15 quantum particles joined as a 3 × 5 grid: bounds from springs

15 distinguishable particles of mass 1, except that number 8 has mass 10, move in the two-dimensional continuum at zero total momentum. They are bonded along 1–2, 1–6, 2–3, 2–7, 3–4, 3–8, 4–5, 4–9, 5–10, 6–7, 6–11, 7–8, 7–12, 8–9, 8–13, 9–10, 9–14, 10–15, 11–12, 12–13, 13–14, 14–15, and H = Σpᵢ²/2mᵢ + Σ_bonds v(r), with ħ = 1. Bound the ground-state energy E for v = −1/√r and v = r.

Bounds are rounded outwards (lower ones down, upper ones up), and the constants in their formulas in the safe direction. Percentages come from the printed numbers.

If the kinetic energy is at least Σap², with each p conjugate to its bond, then E is at least the sum of the lowest levels e(a) of ap² + v. The naive split divides each particle's 1/2m equally among its bonds. Any springs kr²/2 on the bonds give a split that wastes nothing: if their ground state has ⟨r²⟩ = D on a bond, then a = kD²/2 and p = Σₗ⟨rₗ·r⟩pₗ/⟨r²⟩ (optimized Hall–Post). In the tables D, a and e are rounded down in turn, and sums count each bond of a row. For k = 1 the normal modes' z = ω² are 0.382, 0.496, 1, 1.38, 1.88, 2.38, 2.62, 3.24, 3.38, 3.62, 3.92, 4.62, 5.62, 5.85, so Σω = ΣD ≈ 22.49.
bonds | naive a | D | a
1–2, 4–5, 11–12, 14–15 | 1/4 + 1/6 = 5/12 | 1.14516 | 0.65569
1–6, 5–10, 6–11, 10–15 | 1/4 + 1/6 = 5/12 | 1.14947 | 0.66064
2–3, 3–4, 12–13, 13–14 | 1/6 + 1/6 = 1/3 | 1.08629 | 0.59001
2–7, 4–9, 7–12, 9–14 | 1/6 + 1/8 = 7/24 | 1.01947 | 0.51965
3–8, 8–13 | 1/6 + 1/80 = 43/240 | 0.73306 | 0.26868
6–7, 9–10 | 1/6 + 1/8 = 7/24 | 1.02179 | 0.52202
7–8, 8–9 | 1/8 + 1/80 = 11/80 | 0.69097 | 0.23871

For v = −1/√r, scaling gives e(a) ≥ −0.645655/a^(1/3). The best springs obey k ∝ 1/D^(5/4), solved by iteration (0.2 s) and rounded.
bond | naive e | e at k = 1 | tuned k | D | a | e
1–2 (×4) | −0.865 | −0.7432 | 0.34 | 1.9088 | 0.6193 | −0.7575
1–6 (×4) | −0.865 | −0.7414 | 0.33 | 1.9465 | 0.6251 | −0.7552
2–3 (×4) | −0.932 | −0.7699 | 0.44 | 1.5493 | 0.5280 | −0.7989
2–7 (×4) | −0.974 | −0.8031 | 0.48 | 1.4504 | 0.5048 | −0.8109
3–8 (×2) | −1.146 | −1.0006 | 0.89 | 0.8821 | 0.3462 | −0.9196
6–7 (×2) | −0.974 | −0.8019 | 0.45 | 1.5337 | 0.5292 | −0.7983
7–8 (×2) | −1.251 | −1.0409 | 1 | 0.8047 | 0.3237 | −0.9404
Summing over bonds gives E ≥ −21.286 (naive), −17.9172 (k = 1) and −17.8066 (tuned k). Parabolas α + 0.325 kr²/2 that touch v lie above it, so envelope theory gives Σα + Σω ≤ −21.715 + 15.238 × √0.325, and E ≤ −13.028. A Gaussian with variances sD has ⟨H⟩ ≤ 3.8094/s − 20.600/s^(1/4), so E ≤ −17.083 at s = 0.669. Write it as exp(−ρ²/4s). Any function of this hyperradius ρ sees at most −0.54420∇² − 46.851/√ρ in 28 dimensions, the operator that reproduces those terms, so E ≤ −17.143.
Thus −17.8066 ≤ E ≤ −17.143. Relative to the best upper bound, the three splits fall short by 24%, 4.5% and 3.9%, and the envelope misses by 24%. Tuning the springs closes 14% of the gap left at k = 1.

For v = r, scaling gives e(a) ≥ 1.73721 a^(1/3). The best springs obey k ∝ 1/√D, solved by iteration (0.2 s) and rounded.
bond | naive e | e at k = 1 | tuned k | D | a | e
1–2 (×4) | 1.297 | 1.50921 | 0.74 | 1.32231 | 0.64694 | 1.50247
1–6 (×4) | 1.297 | 1.51300 | 0.74 | 1.32866 | 0.65317 | 1.50728
2–3 (×4) | 1.204 | 1.45704 | 0.77 | 1.21558 | 0.56888 | 1.43943
2–7 (×4) | 1.152 | 1.39665 | 0.8 | 1.13475 | 0.51506 | 1.39253
3–8 (×2) | 0.979 | 1.12097 | 0.97 | 0.77822 | 0.29372 | 1.15477
6–7 (×2) | 1.152 | 1.39877 | 0.8 | 1.14577 | 0.52511 | 1.40153
7–8 (×2) | 0.896 | 1.07764 | 1 | 0.72656 | 0.26394 | 1.11434
Summing over bonds gives E ≥ 25.854 (naive), 30.69836 (k = 1) and 30.70812 (tuned k). Parabolas α + 1.24 kr²/2 that touch v lie above it, so envelope theory gives Σα + Σω ≤ 11.116 + 20.019 × √1.24, and E ≤ 33.409. A Gaussian with variances sD has ⟨H⟩ ≤ 5.0046/s + 29.443 √s, so E ≤ 30.824 at s = 0.487. Functions of its hyperradius see at most −0.71495∇² + 5.6141 ρ in 28 dimensions, so E ≤ 30.811.
Thus 30.70812 ≤ E ≤ 30.811. Relative to the best upper bound, the three splits fall short by 16%, 0.37% and 0.33%, and the envelope misses by 8.4%. Tuning the springs closes 9% of the gap left at k = 1.